Weighted cluster bounds for the spinless t–V model on the two-leg ladder with flux π at n = 1/3

Spinless fermions move on an infinite one-dimensional lattice with sites A and B in each cell. Each cell's bonds, with the far end's cell offset in brackets, are of two types:
  α: A–A(1), with t = 1; B–B(1), with t = −1
  β (rungs): A–B, with t = 2
Each site has three bonds.

  H = Σ_bonds [−t T_ij + V n_i n_j],

with T_ij = c†_i c_j + h.c. and n_i = c†_i c_i. Here V = 2. There are n = 1/3 fermions per site, or 2/3 per cell, and e is the ground-state energy per site. How well do clusters of 2 to 14 sites bound e from below?

Bounds are rounded outwards (lower ones down, upper ones up), and a tiny safety margin can shift even round values. Unless stated otherwise, gaps and percentages come from the printed numbers.

Single bonds. Sharing each site's terms equally among its bonds writes H − μ Σ n_i, with μ = −3, as a sum of two-site operators h.
  α, 2 per cell: h = −T_12 + 2 n_1 n_2 + (n_1 + n_2). With N = 0 to 2 fermions the lowest levels are 0, 0 and 4.
  β, 1 per cell: h = −2 T_12 + 2 n_1 n_2 + (n_1 + n_2). The levels are 0, −1 and 4.
A cell has ⟨Σ n_i⟩ = 2/3, so e ≥ [2 × (0) − 1 − 3 × 2/3]/2 = −1.5000.

Upper bounds come from trial states. Uncorrelated sites, filled at random, have energy 1/3. A Hartree–Fock state in a tripled cell (densities that differ by up to 0.30 on equivalent sites) gives e ≤ −0.6823. Matrix-product states of bond dimension 16, 40 and 100 give e ≤ −0.7036, −0.7040 and −0.7041. A gap is the distance from a lower bound to −0.7041, relative to the energy 1/3 + 0.7041 ≈ 1.0374 gained over the uncorrelated sites.

Anderson's clusters. Averaging a ground state over the lattice's symmetries keeps its energy and gives equivalent terms equal means. All sites are equivalent. Symmetries may change signs of c, so within a type a hopping on a bond of opposite t counts with a minus sign. So if a cluster operator h has the same total coefficient, for each type of term, as one cell of H − μ Σ n_i, then 2e − (2/3)μ = ⟨h⟩, which is at least the lowest level λ of h over all sectors of particle number. Each bound has its own best μ, and a cluster's means refer to a mixture of the lowest states of h with the right density. The table gives the lower bound on e when each total is shared equally, and when the shares are optimized. Sites are named by position, so B1 is site B of cell 1.
row | sites | shape | bonds | largest sector | equal weights | optimized | gap | seconds
(a) | A0 B0 A1 | path | 1α 1β | 3 | −1.4143 | −1.3334 | 61% | <0.1
(b) | A0 B0 A1 B1 | 4-ring | 2α 2β | 6 | −0.8384 | −0.8384 | 13% | <0.1
(c) | A0 A1 B1 A2 | star | 2α 1β | 6 | −1.1175 | −1.0458 | 33% | <0.1
(d) | A0 B0 A1 B1 A2 | 4-ring, one dangling site | 3α 2β | 10 | −0.9391 | −0.8372 | 13% | <0.1
(e) | A0 B0 A1 B1 A2 B2 | two 4-rings | 4α 3β | 20 | −0.8167 | −0.7951 | 8.8% | <0.1
(f) | A0 B0 A1 B1 A2 B2 A3 | two 4-rings, one dangling site | 5α 3β | 35 | −0.8561 | −0.7803 | 7.3% | 0.2
(g) | A0 B0 A1 B1 A2 B2 A3 B3 | three 4-rings | 6α 4β | 70 | −0.7676 | −0.7483 | 4.3% | 0.1
(h) | A0 B0 A1 B1 A2 B2 A3 B3 A4 | three 4-rings, one dangling site | 7α 4β | 126 | −0.8303 | −0.7483 | 4.3% | 0.4
(i) | A0 B0 A1 B1 A2 B2 A3 B3 A4 B4 | four 4-rings | 8α 5β | 252 | −0.7580 | −0.7317 | 2.7% | 0.5
(j) | A0 B0 A1 B1 A2 B2 A3 B3 A4 B4 A5 B5 | five 4-rings | 10α 6β | 924 | −0.7583 | −0.7273 | 2.2% | 1
(k) | A0 B0 A1 B1 A2 B2 A3 B3 A4 B4 A5 B5 A6 B6 | six 4-rings | 12α 7β | 3432 | −0.7443 | −0.7200 | 1.5% | 5
With equal weights (d), (f), (h) and (j) each lose to some smaller cluster. Optimized, (i) with 10 sites beats every equal-weight row.

Number the sites as listed, from 1. Row (a) has bonds α 13, β 12. Its optimized weights, at μ = 0, round to
  h = −2 T_13 − 2 T_12 + 4 n_1 n_3 + 2 n_1 n_2 + 1.34 n_1 − 0.67 n_2 − 0.67 n_3.
With 0, 1, 2, … fermions the lowest levels are about 0.00, −2.667, −2.640, 6.00. The proved minimum gives e ≥ −2.6667/2 ≥ −1.3334.

Row (d) has bonds α 13 24 35, β 12 34. Its optimized weights, at μ = −1.63, round to
  h = −0.96 T_13 + 0.94 T_24 − 0.1 T_35 − 1.01 T_12 − 0.99 T_34 + 2.1 n_1 n_3 + 2.04 n_2 n_4 − 0.14 n_3 n_5 + 0.89 n_1 n_2 + 1.11 n_3 n_4 + 0.8 n_1 + 0.81 n_2 + 0.82 n_3 + 0.76 n_4 + 0.07 n_5.
The levels are about 0.00, −0.590, −0.587, −0.52, 4.00, 9.26. The proved minimum gives e ≥ [−0.5901 − 1.63 × 2/3]/2 ≥ −0.8384. A separate certificate, not shown, has less rounded coefficients, and its own minimum over all particle numbers gives −0.8372.

Row (e) has bonds α 13 24 35 46, β 12 34 56. Its optimized weights, at μ = −0.978, round to
  h = −(T_13 + T_35)/2 + (T_24 + T_46)/2 − 1.28(T_12 + T_56)/2 − 0.72 T_34 + 2(n_1 n_3 + n_3 n_5)/2 + 2(n_2 n_4 + n_4 n_6)/2 + 0.342(n_1 n_2 + n_5 n_6)/2 + 1.658 n_3 n_4 + 0.584(n_1 + n_5)/2 + 0.584(n_2 + n_6)/2 + 0.394 n_3 + 0.394 n_4.
The levels are about 0.00, −0.64, −0.938, −0.924, 0.55, 3.06, 7.96. The proved minimum gives e ≥ [−0.9382 − 0.978 × 2/3]/2 = −0.7951.

Row (g) has bonds α 13 24 35 46 57 68, β 12 34 56 78. In its certificate, at μ = −1.217, h is the sum over rows of the coefficient times the average of the operators.
operators | equal share | mean at equal shares (uncertified) | optimized coefficient, rounded
T_ij on α bonds, total −2:
  T_13, T_57 | 1/3 | 0.40 | −0.595
  −T_24, −T_68 | 1/3 | 0.40 | −0.595
  T_35 | 1/6 | 0.38 | −0.405
  −T_46 | 1/6 | 0.38 | −0.405
T_ij on β bonds, total −2:
  T_12, T_78 | 1/2 | 0.65 | −0.714
  T_34, T_56 | 1/2 | 0.31 | −1.286
n_i n_j on α bonds, total 4:
  n_1 n_3, n_5 n_7 | 1/3 | 0.04 | 1.147
  n_2 n_4, n_6 n_8 | 1/3 | 0.04 | 1.145
  n_3 n_5 | 1/6 | 0.02 | 0.854
  n_4 n_6 | 1/6 | 0.02 | 0.854
n_i n_j on β bonds, total 2:
  n_1 n_2, n_7 n_8 | 1/2 | 0.02 | 0.331
  n_3 n_4, n_5 n_6 | 1/2 | 0.05 | 1.669
n_i, total 2.434:
  n_1, n_7 | 1/4 | 0.38 | 0.446
  n_2, n_8 | 1/4 | 0.38 | 0.446
  n_3, n_5 | 1/4 | 0.29 | 0.771
  n_4, n_6 | 1/4 | 0.29 | 0.771
The levels are about 0.00, −0.47, −0.685, −0.685, −0.53, 0.68, 1.91, 4.99, 8.43. The proved minimum gives e ≥ [−0.6854 − 1.217 × 2/3]/2 ≥ −0.7484. A separate certificate with less rounded coefficients gives −0.7483. Equal weights let ⟨T_12⟩ exceed ⟨T_34⟩ by 0.34, and the optimum brings both to about 0.47.

Reweighting (g) gains 0.0193, or 30% of its gap at equal weights. By the unrounded bounds of separate runs, reweighting only T_ij gives 53% of that gain, only n_i n_j gives 43% and only n_i gives 17%. Reweighting all but T_ij gives 71%, all but n_i n_j gives 83% and all but n_i gives 94%.

The gap 0.0442 of (g) splits among the terms of H by the difference of their uncertified means (each T as on the first bond of its type):
term | coefficient per site | mean in the bound | in the best trial state | part of the gap
T_ij on α bonds | −1 | 0.4043 | 0.3419 | 0.062
T_ij on β bonds | −1 | 0.4660 | 0.4902 | −0.024
n_i n_j on α bonds | 2 | 0.0429 | 0.0485 | 0.011
n_i n_j on β bonds | 1 | 0.0363 | 0.0310 | −0.005

Result: −0.7200 ≤ e ≤ −0.7041, a gap of 1.5%. The lower bound comes from row (k), by a separate certificate that is not shown. The best mean-field energy found, −0.6823, is too high by 0.0218 to 0.0377.